Closed-form bounds for a C₂₁H₁₅ radical with four hexagons in the Hubbard model

The molecule is C₂₁H₁₅, with the SMILES [CH2]c1cccc2cc3cc4ccccc4c(C=C)c3cc12. Its 21 carbons, numbered in that order, have one π orbital each, and the 24 bonds are 1–2–…–18, 19–20–21, 2–21, 6–21, 8–19, 10–15 and 16–19. The Hamiltonian is H = −t Σ hᵢⱼ + U Σ nᵢ↑nᵢ↓, where hᵢⱼ = Σσ (c†ᵢσ cⱼσ + h.c.) hops along a bond. Here t = 1 and U = 1, so energies are in units of t.

We bracket E₀, the lowest energy of this finite lattice model with 21 π electrons, from the bond graph and its spectrum. Working figures are rounded, while bounds come from interval arithmetic.

Bounds are rounded outwards (lower ones down, upper ones up), and working figures to the nearest. Gaps and percentages come from the printed bounds.

The graph is bipartite, with the 11 atoms 1, 3, 5, 7, 9, 11, 13, 15, 17, 19 and 21 on one sublattice and 10 on the other, so by Lieb's theorem the ground state has spin 1/2. Its adjacency matrix A has one zero eigenvalue, and the others are ±x, where y = x² solves y¹⁰ − 24y⁹ + 241y⁸ − … + 75 = 0. So x = 2.5188, 2.2510, 1.8370, 1.6578, 1.3714, 1.3209, 1 (twice), 0.8579 and 0.3227. Dropping the repulsion gives E₀ ≥ −2Σx ≥ −28.276.

Langer and Mattis's bound splits H − 5.25 by spin, into two copies of Tσ + 0.25Σsᵢ(nᵢσ − ½), where Tσ is one spin's hopping and sᵢ = 2nᵢ,−σ − 1 = ±1 is conserved. With s the diagonal matrix of those signs, each is at least −½tr√(A² + 0.0625 − 0.25(As + sA)). Changing sign on one sublattice reverses only the last term, so by concavity it can be dropped:
E₀ ≥ 5.25 − tr√(A² + 0.0625) ≈ 5.25 − 2(2.5312 + 2.2648 + 1.8539 + 1.6765 + 1.3940 + 1.3443 + 2×1.0308 + 0.8936 + 0.4082) − 0.25 = −23.8562, and the certified bound is E₀ ≥ −23.857.

Counting closed walks avoids the eigenvalues. From tr A² = 48, Jensen's inequality gives E₀ ≥ 5.25 − 21√(16/7 + 0.0625) ≥ −26.931. The graph has 24 bonds, 35 two-bond paths, 51 three-bond paths, eight three-armed stars and four 6-cycles, so tr A⁴ = 2×24 + 4×35 = 188 and tr A⁶ = 2×24 + 12×35 + 6×51 + 12×8 + 12×4 = 918. The Gauss rule with these moments of y = x² has nodes at the roots of 822y² − 5127y + 4360, 1.016 and 5.221, with weights 14.659 and 6.341. It can only overestimate √(y + 0.0625), whose fourth derivative is negative, so E₀ ≥ −24.549, which recovers 77% of the 3.074 that Jensen lost.

For upper bounds, let the two spins fill the negative levels of −A with opposite staggered potentials ±Δ. At Δ = 0.05, with ω = √(x² + Δ²), each eigenvalue ±x contributes −x²/ω to the hopping energy and Δ/ω to the total staggered moment.

x | eigenvalues | ω | x²/ω | Δ/ω
2.5188 | 2 | 2.519 | 2.519 | 0.020
2.2510 | 2 | 2.252 | 2.250 | 0.022
1.8370 | 2 | 1.838 | 1.836 | 0.027
1.6578 | 2 | 1.659 | 1.657 | 0.030
1.3714 | 2 | 1.372 | 1.371 | 0.036
1.3209 | 2 | 1.322 | 1.320 | 0.038
1.0000 | 4 | 1.001 | 0.999 | 0.050
0.8579 | 2 | 0.859 | 0.857 | 0.058
0.3227 | 2 | 0.327 | 0.318 | 0.153
0.0000 | 1 | 0.050 | 0.000 | 1.000

The hopping energy is −28.252, and the moment per atom is m = 0.0937. Each atom's double occupancy is (1 − mᵢ²)/4, and uneven moments only lower the total, so this spin-density wave's repulsion is at most 5.25(1 − m²) ≈ 5.204, and E₀ ≤ −23.047. A self-consistent unrestricted determinant reaches −23.100, with |n↑ − n↓| = 0.49 (1), 0.26 (3), 0.24 (5), 0.14 (7), 0.07 (2, 9), 0.06 (4), 0.05 (20), 0.04 (21), 0.03 (6, 16, 18, 19), 0.02 (8, 11, 13, 15) and 0.01 (10, 12, 14, 17) on the atoms in brackets.

A product of singlets puts the six-electron ground state on the hexagons {2, 3, 4, 5, 6, 21} and {8, 9, 10, 15, 16, 19} (at most −6.6011 each) and the two-electron one on 11–12, 13–14 and 17–18 (0.5 − √4.25 = −1.5616 each), and leaves one electron on each of atoms 1, 7 and 20. The other nine bonds average to zero, so E₀ ≤ −17.886.

With the unrestricted determinant, −23.857 ≤ E₀ ≤ −23.100, a gap of 3.3% of that state's binding energy from separate atoms. Redoing the closed-form constructions at other U gives:

U | E₀ ≥ | ≤ spin-density wave | ≤ product of singlets | gap to the best of these
0.5 | −25.926 | −25.656 | −19.847 | 1.1%
2 | −20.411 | −17.954 | −14.527 | 14%
4 | −15.504 | −10.973 | −9.822 | 41%
8 | −10.074 | −5.854 | −5.512 | 72%
16 | −5.680 | −2.981 | −2.859 | 91%